Three-index conditions on a few orbitals: triplet NiF₂, (12e, 8o)

The model geometry, chosen for the triplet, is linear, with these bond lengths in Å: each Ni–F 1.71. H is the Coulomb Hamiltonian of 12 electrons in the 8 natural orbitals of a ³B₂g CASSCF/cc-pVDZ solution, with 17 inner orbitals (5 ag, 1 b₃g, 5 b₁u, 3 b₂u, 3 b₃u) kept full. This finite model is defined by its integrals in double precision, and its lower bounds say nothing about the continuum.

Orbitals (D2h labels; main atomic weights; outer means beyond the valence shells):
1 (b₂g): π(Ni–F); F 2p 95%
2 (ag): σ(Ni–F); F 2p 86%
3 (ag): Ni 3d
4 (b₃g): Ni 3dπ
5 (b₁g): Ni 3dδ
6 (b₂g): Ni 3dπ
7 (ag): Ni 3d
8 (ag): outer Ni d

The determinant Φ with occupations |22222110⟩ and unpaired spins up lies at −1705.8411 hartree. E is H's lowest triplet eigenvalue, in millihartree (mEh) from there, and −E will be called the correlation energy. On which orbitals must T1 and T2′ be imposed to mend the DQG lower bound?

Energy bounds are rounded outwards (lower ones down, upper ones up). The gaps and percentages that follow come from the printed numbers.

⟨H⟩ is linear in the one- and two-electron density matrices (the moments), so its minimum under conditions that every state obeys is a lower bound, here certified in interval arithmetic. The minimizing moments are called the optimum. With annihilators a, occupations n = a†a and their total N, ⟨B†B⟩ ≥ 0 for any linear combination B of monomials aa (D), a†a† (Q) or a†a (G). For aaa (T1) or a†aa (T2), the three-electron terms cancel in ⟨B†B + BB†⟩ ≥ 0. T2′ is ⟨B†B + CC†⟩ ≥ 0, where C is of type a†aa and B adds single annihilators to it. With S_z = S = 1, the sum rules are ⟨X(N↑ − 7)⟩ = ⟨X(N↓ − 5)⟩ = ⟨XS₊⟩ = 0 for X = 1 or a†a.

Full CI (99 ³B₂g functions) gives a state Ψ with the leading weights |22222110⟩ 0.908, |22211220⟩ 0.087, |22022112⟩ 0.0034, |21122121⟩ 0.00057, |12122211⟩ 0.00046, |22011222⟩ 0.00033 and occupations 1.999, 1.999, 1.991, 1.913, 1.913, 1.088, 1.088, 0.009. Ψ proves E ≤ −20.1880 and is numerically exact, so a lower bound's gap to that is its own slack. DQG gives E ≥ −20.572 in 0.8 s, a gap of 0.384 mEh, or 1.9% of the correlation energy.

Restricted to k orbitals, T1 and T2′ are matrices with one row for each operator, or C(2k,3) + 2k C(2k,2) + 2k rows. The DQG optimum, with (uncertified) occupations 1.999, 1.999, 1.991, 1.907, 1.912, 1.089, 1.094, 0.010, violates them by over 10⁻⁵ on 4 of the 28 pairs, 26 of the 56 triples and 52 of the 70 quadruples of orbitals. An eigenvalue is the least value of a condition's mean square over B with coefficients of norm 1. Each line below adds the conditions on one of the most violated sets to DQG, or on all sets of a size at once, as separate matrices.
orbitals | rows | lowest eigenvalue | E ≥ | DQG gap closed
{3,6} | 32 | −0.0010 | −20.561 | 2.9%
{5,8} | 32 | −0.00096 | −20.558 | 3.6%
{3,6,8} | 116 | −0.0013 | −20.545 | 7.0%
{3,5,8} | 116 | −0.0011 | −20.534 | 9.9%
{3,6,7} | 116 | −0.0011 | −20.560 | 3.1%
{1,3,6,8} | 288 | −0.0014 | −20.529 | 11%
{3,6,7,8} | 288 | −0.0013 | −20.510 | 16%
{2,3,6,8} | 288 | −0.0013 | −20.522 | 13%
{3,4,6,8} | 288 | −0.0013 | −20.545 | 7.0%
all pairs | 896 | – | −20.555 | 4.4%
all triples | 6496 | – | −20.511 | 16%

Now grow the best of those quadruples, 3 [Ni 3d], 6 [Ni 3dπ], 7 [Ni 3d] and 8 [outer Ni d], by adding each time the orbital that exposes the lowest eigenvalue. The DQG optimum violates T1 on the set. For B = a₈↑a₆↓a₃↓ (braces are anticommutators), {B†, B} = n₃↓n₆↓n₈↑ + (1−n₃↓)(1−n₆↓)(1−n₈↑) = 1 − n₃↓ − n₆↓ − n₈↑ + n₃↓n₆↓ + n₃↓n₈↑ + n₆↓n₈↑ has the mean 0.0006 in Ψ, but −0.0011 in that optimum.
The DQG optimum violates T2′ on the set. For B = a†₃↑a₆↓a₃↓, {B†, B} = (1−n₃↑)n₃↓n₆↓ + n₃↑(1−n₃↓)(1−n₆↓) = n₃↑ − n₃↑n₃↓ − n₃↑n₆↓ + n₃↓n₆↓ has the mean 0.0008 in Ψ, but −0.0010 in that optimum. With 288 rows on {3,6,7,8} (1 s), E ≥ −20.510: 16% of the DQG gap is closed.

Adding orbital 1, 2, 4 or 5 would expose an eigenvalue of −0.00023, −0.00017, −0.00016 or −0.00027, so 5 [Ni 3dδ] is next. The previous optimum violates T1 on the enlarged set. For B = a₈↓a₇↓a₅↓, {B†, B} = n₅↓n₇↓n₈↓ + (1−n₅↓)(1−n₇↓)(1−n₈↓) = 1 − n₅↓ − n₇↓ − n₈↓ + n₅↓n₇↓ + n₅↓n₈↓ + n₇↓n₈↓ has the mean 0.00028 in Ψ, but −0.00010 in that optimum.
The previous optimum violates T2′ on the enlarged set. Take B₁ = a†₈↑a₇↑a₅↓ and B₂ = a†₃↓a₇↓a₅↓.
rounded mean of | Ψ | optimum
{B₁†, B₁} = n₅↓n₇↑(1−n₈↑) + (1−n₅↓)(1−n₇↑)n₈↑ = n₈↑ + n₅↓n₇↑ − n₅↓n₈↑ − n₇↑n₈↑ | 0.90847 | 0.90764
{B₂†, B₂} = (1−n₃↓)n₅↓n₇↓ + n₃↓(1−n₅↓)(1−n₇↓) | 0.00046 | 0.00004
{B₁†, B₂} = [n₅↓ + (1−n₅↓)]a†₃↓a†₇↑a₈↑a₇↓ = a†₃↓a†₇↑a₈↑a₇↓ | −0.00992 | −0.01020
In the last column the cross term's size exceeds the Cauchy–Schwarz limit √(0.90764×0.00004) = 0.00603. For B = B₁ + 59B₂, ⟨B†B + BB†⟩ = 0.90764 + 3481×0.00004 − 118×0.01020 = −0.15672, against 1.33917 in Ψ. With 580 rows on {3,5,6,7,8} (0.9 s), E ≥ −20.490: 21% of the DQG gap is closed.

Adding orbital 1, 2 or 4 would expose an eigenvalue of −0.00023, −0.00036 or −0.0020, so 4 [Ni 3dπ] is next. The previous optimum violates T1 on the enlarged set. Take B₁ = a₈↓a₆↓a₄↓ and B₂ = a₈↓a₅↓a₃↓.
rounded mean of | Ψ | optimum
{B₁†, B₁} = n₄↓n₆↓n₈↓ + (1−n₄↓)(1−n₆↓)(1−n₈↓) = 1 − n₄↓ − n₆↓ − n₈↓ + n₄↓n₆↓ + n₄↓n₈↓ + n₆↓n₈↓ | 0.0002 | 0.0043
{B₂†, B₂} = n₃↓n₅↓n₈↓ + (1−n₃↓)(1−n₅↓)(1−n₈↓) | 0.0000 | 0.0001
{B₁†, B₂} = [n₈↓ + (1−n₈↓)]a†₄↓a†₆↓a₅↓a₃↓ = a†₄↓a†₆↓a₅↓a₃↓ | 0.0000 | −0.0019
In the last column the cross term's size exceeds the Cauchy–Schwarz limit √(0.0043×0.0001) = 0.0007. For B = B₁ + 2B₂, ⟨B†B + BB†⟩ = 0.0043 + 4×0.0001 − 4×0.0019 = −0.0029, against 0.0002 in Ψ.
The previous optimum violates T2′ on the enlarged set. Take B₁ = a†₅↓a₈↓a₄↓ and B₂ = a†₆↓a₈↓a₃↓.
rounded mean of | Ψ | optimum
{B₁†, B₁} = n₄↓(1−n₅↓)n₈↓ + (1−n₄↓)n₅↓(1−n₈↓) = n₅↓ − n₄↓n₅↓ + n₄↓n₈↓ − n₅↓n₈↓ | 0.0001 | 0.0045
{B₂†, B₂} = n₃↓(1−n₆↓)n₈↓ + (1−n₃↓)n₆↓(1−n₈↓) | 0.0001 | 0.0002
{B₁†, B₂} = −[n₈↓ + (1−n₈↓)]a†₄↓a†₆↓a₅↓a₃↓ = −a†₄↓a†₆↓a₅↓a₃↓ | 0.0000 | 0.0019
In the last column the cross term's size exceeds the Cauchy–Schwarz limit √(0.0045×0.0002) = 0.0009. For B = B₁ − 2B₂, ⟨B†B + BB†⟩ = 0.0045 + 4×0.0002 − 4×0.0019 = −0.0023, against 0.0005 in Ψ. With 1,024 rows on {3,4,5,6,7,8} (1.6 s), E ≥ −20.3412: 60% of the DQG gap is closed.

Adding orbital 1 or 2 would expose an eigenvalue of −0.00024 or −0.00032, so 2 [σ(Ni–F)] is next. With 1,652 rows on {2,3,4,5,6,7,8} (3.4 s), E ≥ −20.2621: 81% of the DQG gap is closed.

Orbital 1 [π(Ni–F)] comes last. With 2,496 rows on {1,2,3,4,5,6,7,8} (11 s), E ≥ −20.1972: 98% of the DQG gap is closed, and 0.0092 mEh (0.046% of the correlation energy) is left.

So 6 of the 8 orbitals, with 41% of the rows, bring 62% of what all 8 gain.